Nine quantum particles joined as a tree with five leaves: bounds from springs

Nine distinguishable particles of mass 1 move in the three-dimensional continuum at zero total momentum. They are bonded along 12, 13, 26, 28, 29, 34, 35, 67, and H = Σpᵢ²/2mᵢ + Σ_bonds v(r), with ħ = 1. Bound the ground-state energy E for v = −1/r and v = r.

Bounds are rounded outwards (lower ones down, upper ones up), and the constants in their formulas in the safe direction. Percentages come from the printed numbers.

If the kinetic energy is at least Σap², with each p conjugate to its bond, then E is at least the sum of the lowest levels e(a) of ap² + v. The naive split divides each particle's 1/2m equally among its bonds. Any springs kr²/2 on the bonds give a split that wastes nothing: if their ground state has ⟨r²⟩ = (3/2)D on a bond, then a = kD²/2 and p = Σₗ⟨rₗ·r⟩pₗ/⟨r²⟩ (optimized Hall–Post). In the tables D, a and e are rounded down in turn, and sums count each bond of a row. For k = 1 the normal modes' z = ω² solve (z − 1)²(z⁶ − 14z⁵ + 72z⁴ − 168z³ + 178z² − 74z + 9) = 0, and are 0.204, 0.540, 1, 1, 1.60, 2.44, 4.02, 5.20, so Σω = ΣD ≈ 10.30.
bonds | naive a | D | a
12 | 1/4 + 1/8 = 3/8 | 1.210332 | 0.732451
13 | 1/4 + 1/6 = 5/12 | 1.241852 | 0.771098
26 | 1/8 + 1/4 = 3/8 | 1.230337 | 0.756864
28, 29 | 1/8 + 1/2 = 5/8 | 1.303394 | 0.849417
34, 35 | 1/6 + 1/2 = 2/3 | 1.327742 | 0.881449
67 | 1/4 + 1/2 = 3/4 | 1.353549 | 0.916047

For v = −1/r, scaling gives e(a) = −0.25/a. The best springs obey k ∝ 1/D^(3/2), solved by iteration (0.08 s) and rounded.
bond | naive e | e at k = 1 | tuned k | D | a | e
12 | −0.6667 | −0.3414 | 1 | 1.2295 | 0.7558 | −0.3308
13 | −0.6000 | −0.3243 | 0.9 | 1.3190 | 0.7828 | −0.3194
26 | −0.6667 | −0.3304 | 0.91 | 1.3086 | 0.7791 | −0.3209
28 (×2) | −0.4000 | −0.2944 | 0.73 | 1.5147 | 0.8374 | −0.2986
34 (×2) | −0.3750 | −0.2837 | 0.66 | 1.6240 | 0.8703 | −0.2873
67 | −0.3334 | −0.2730 | 0.6 | 1.7269 | 0.8946 | −0.2795
Summing over bonds gives E ≥ −3.8168 (naive), −2.4253 (k = 1) and −2.4224 (tuned k). Parabolas α + 0.0254 kr²/2 that touch v lie above it, so envelope theory gives Σα + (3/2)Σω ≤ −3.2276 + 13.4984 × √0.0254, and E ≤ −1.0763. A Gaussian with variances sD has ⟨H⟩ ≤ 3.3746/s − 5.2677/√s, so E ≤ −2.0556 at s = 1.64. Write it as exp(−ρ²/4s). Any function of this hyperradius ρ sees at most −0.56244∇² − 24.989/ρ in 24 dimensions, the operator that reproduces those terms, so E ≤ −2.0987. On a tree, a product of two-body ground states has no cross terms, so E ≤ 8 e(1) ≤ −2.0000.
Thus −2.4224 ≤ E ≤ −2.0987. Relative to the best upper bound, the three splits fall short by 82%, 16% and 15%, and the envelope misses by 49%. Tuning the springs closes under 1% of the gap left at k = 1.

For v = r, scaling gives e(a) ≥ 2.3381 a^(1/3). The best springs obey k ∝ 1/√D, solved by iteration (0.08 s) and rounded.
bond | naive e | e at k = 1 | tuned k | D | a | e
12 | 1.686 | 2.10760 | 1 | 1.213502 | 0.736293 | 2.11128
13 | 1.746 | 2.14404 | 0.98 | 1.255470 | 0.772340 | 2.14519
26 | 1.686 | 2.13076 | 0.99 | 1.239739 | 0.760791 | 2.13444
28 (×2) | 1.999 | 2.21430 | 0.95 | 1.335665 | 0.847400 | 2.21254
34 (×2) | 2.042 | 2.24179 | 0.94 | 1.368358 | 0.880029 | 2.24058
67 | 2.124 | 2.27074 | 0.93 | 1.401265 | 0.913047 | 2.26826
Summing over bonds gives E ≥ 15.324 (naive), 17.56532 (k = 1) and 17.56541 (tuned k). Parabolas α + 0.672 kr²/2 that touch v lie above it, so envelope theory gives Σα + (3/2)Σω ≤ 6.205 + 15.127 × √0.672, and E ≤ 18.606. A Gaussian with variances sD has ⟨H⟩ ≤ 3.7818/s + 14.634 √s, so E ≤ 17.617 at s = 0.644. Functions of its hyperradius see at most −0.63030∇² + 3.0185 ρ in 24 dimensions, so E ≤ 17.608. On a tree, a product of two-body ground states has no cross terms, so E ≤ 8 e(1) ≤ 18.705, as e(1) ≤ 2.33811.
Thus 17.56541 ≤ E ≤ 17.608. Relative to the best upper bound, the three splits fall short by 13%, 0.24% and 0.24%, and the envelope misses by 5.7%. Tuning the springs closes under 1% of the gap left at k = 1.